Bounds on the magnetization of the Hubbard model with correlated hopping on a two-dimensional net with four-rings, pentagons and four sites per cell at n = 1

Spin-½ electrons move on an infinite two-dimensional lattice with sites A, B, C and D in each cell. Each cell's bonds, with the far end's cell offset in brackets, are of three types:
  α: A–D, C–A(1,0)
  β: B–C, B–D, C–B(0,1), D–B(0,1)
  γ: B–B(1,0)
Coordination numbers are 2 for A, 6 for B, and 3 for C and D.

  H = Σ_bonds [−t T_ij + κ(X_ij + X_ji)] + Σ_sites U d_i,

with T_ij = Σ_σ (c†_iσ c_jσ + h.c.), n_i = n_i↑ + n_i↓, d_i = n_i↑ n_i↓ and X_ij = Σ_σ (c†_iσ c_jσ + h.c.) n_i,−σ. Here t = 1, κ = 0.2 and U = 6. There is n = 1 electron per site. Let m be twice the total Sᶻ per site, and e(m) the lowest energy per site at that m. How large can m be in a ground state, with and without a field term −b m?

Bounds are rounded outwards (lower ones down, upper ones up), and the lines' intercepts down. Percentages come from the printed numbers, and the percentage of saturation is rounded up.

Lower bounds come from Anderson's argument. In a symmetry-averaged state equivalent terms have equal means, so one cell of H − μ Σ n_i − 2bSᶻ has the same mean as any cluster operator h with the same total coefficient for each type of term. That mean is at least the lowest level of h over all particle numbers. The equivalent sites are C ~ D. The coefficients are optimized on the sites B00 C00 A10 B10, and then on B00 C00 B01 A10 B10 D10 B11, in 1 s a point. Sites are named by position, so B10 is site B of cell (1,0). Upper bounds are from strips in matrix-product states of bond dimension up to 64. The gap between the two is given relative to the energy 0.338 that the lowest trial state gains over uncorrelated sites, filled at random so as to minimize just the on-site terms. These have energy 0.

At m = 1/4, with sites numbered from 1 as listed, the coefficients on four sites, at μ = 3.36 and b = 0.27, round to
  h = −2 T_23 − 4 T_12 − T_14 + 0.4 X_32 + 0.4 X_23 + 0.8 X_12 + 0.8 X_21 + 0.18 X_14 + 0.22 X_41 + 6 d_3 + 6.02 d_1 − 0.02 d_4 + 12 d_2 − 3.36 n_3 − 3.3 n_1 − 0.06 n_4 − 6.72 n_2 − 0.54 Sᶻ_3 − 0.51 Sᶻ_1 − 0.03 Sᶻ_4 − 1.08 Sᶻ_2.
With 0, 1, 2, … electrons the lowest levels are about 0.00, −10.28, −15.02, −17.551, −17.550, −17.545, −14.94, −10.32, −2.88. The proved minimum gives e ≥ [−17.5508 + 3.36 × 4 + 0.27]/4 ≥ −0.961. A separate certificate, not shown, has less rounded coefficients, and its own minimum over all particle numbers gives −0.960.

At m = 3/4, the coefficients on four sites, at μ = 3.7 and b = 1.77, round to
  h = −2 T_23 − 4 T_12 − T_14 + 0.4 X_32 + 0.4 X_23 + 0.8 X_12 + 0.8 X_21 + 0.23 X_14 + 0.17 X_41 + 6 d_3 + 6.36 d_1 − 0.36 d_4 + 12 d_2 − 3.7 n_3 − 3.79 n_1 + 0.09 n_4 − 7.4 n_2 − 3.54 Sᶻ_3 − 2.79 Sᶻ_1 − 0.75 Sᶻ_4 − 7.08 Sᶻ_2.
The levels are about 0.00, −13.41, −18.86, −21.872, −21.880, −21.886, −19.13, −15.06, −5.60. The proved minimum gives e ≥ [−21.8864 + 3.7 × 4 + 1.77 × 3]/4 ≥ −0.445. A separate certificate with less rounded coefficients gives −0.442.

The table's other lower bounds, including all those on 7 sites, come from separate certificates that are not shown. Unless stated otherwise, what follows uses the better lower bound in each row. Full polarization is m = 1. Each certificate holds at every m, as a line of slope b below e(m).
m | lower bound, 4 sites | lower bound, 7 sites | upper bound | gap | the better bound's line
0 | −0.988 | −0.655 | −0.338 | 94% | −0.655
1/4 | −0.960 | −0.649 | −0.334 | 93% | −0.694 + 0.178m
1/2 | −0.760 | −0.524 | −0.268 | 76% | −0.859 + 0.67m
3/4 | −0.442 | −0.328 | −0.176 | 45% | −1.15 + 1.096m
The fully polarized state is a single product state, with e(1) = 0 exactly.

Without a field, no line may lie above a trial energy at the ground state's m. Here the state with m = 0 reaches −0.338, so m ≤ (−0.338 + 1.150)/1.096 ≤ 0.75. That is 75% of saturation at most. By convexity and spin reversal e(0) is the minimum, so full polarization costs at least 0.000 + 0.338 = 0.338 and at most 0.000 + 0.655 = 0.655 per site. To beat the state with m = 3/4, saturation needs b ≥ (0.000 + 0.176)/0.25 ≥ 0.704.

In a field, m minimizes e − bm. A line a + sm and a trial value Φ of e − bm then require a + (s − b)m ≤ Φ.
  At b = 0.2 the state with m = 1/4 reaches −0.384, so m ≤ (−0.384 + 1.150)/(1.096 − 0.2) ≤ 0.86.
  At b = 0.4 the state with m = 3/4 reaches −0.476, so m ≤ (−0.476 + 1.150)/(1.096 − 0.4) ≤ 0.97.
  At b = 0.7 the state with m = 3/4 reaches −0.701, so m ≥ (−0.701 + 0.655)/(0 − 0.7) ≥ 0.06.
  At b = 0.9 the state with m = 1 reaches −0.900, so m ≥ (−0.900 + 0.694)/(0.178 − 0.9) ≥ 0.28.

Convexity also brackets the field that holds a given m between chords (lower limits under 0.01 are left out):
  m = 1/4: b ≤ (0.000 + 0.649)/0.75 ≤ 0.87
  m = 1/2: b ≤ (0.000 + 0.524)/0.5 ≤ 1.05
  m = 3/4: b ≥ (−0.328 + 0.338)/0.75 ≥ 0.01 and b ≤ (0.000 + 0.328)/0.25 ≤ 1.32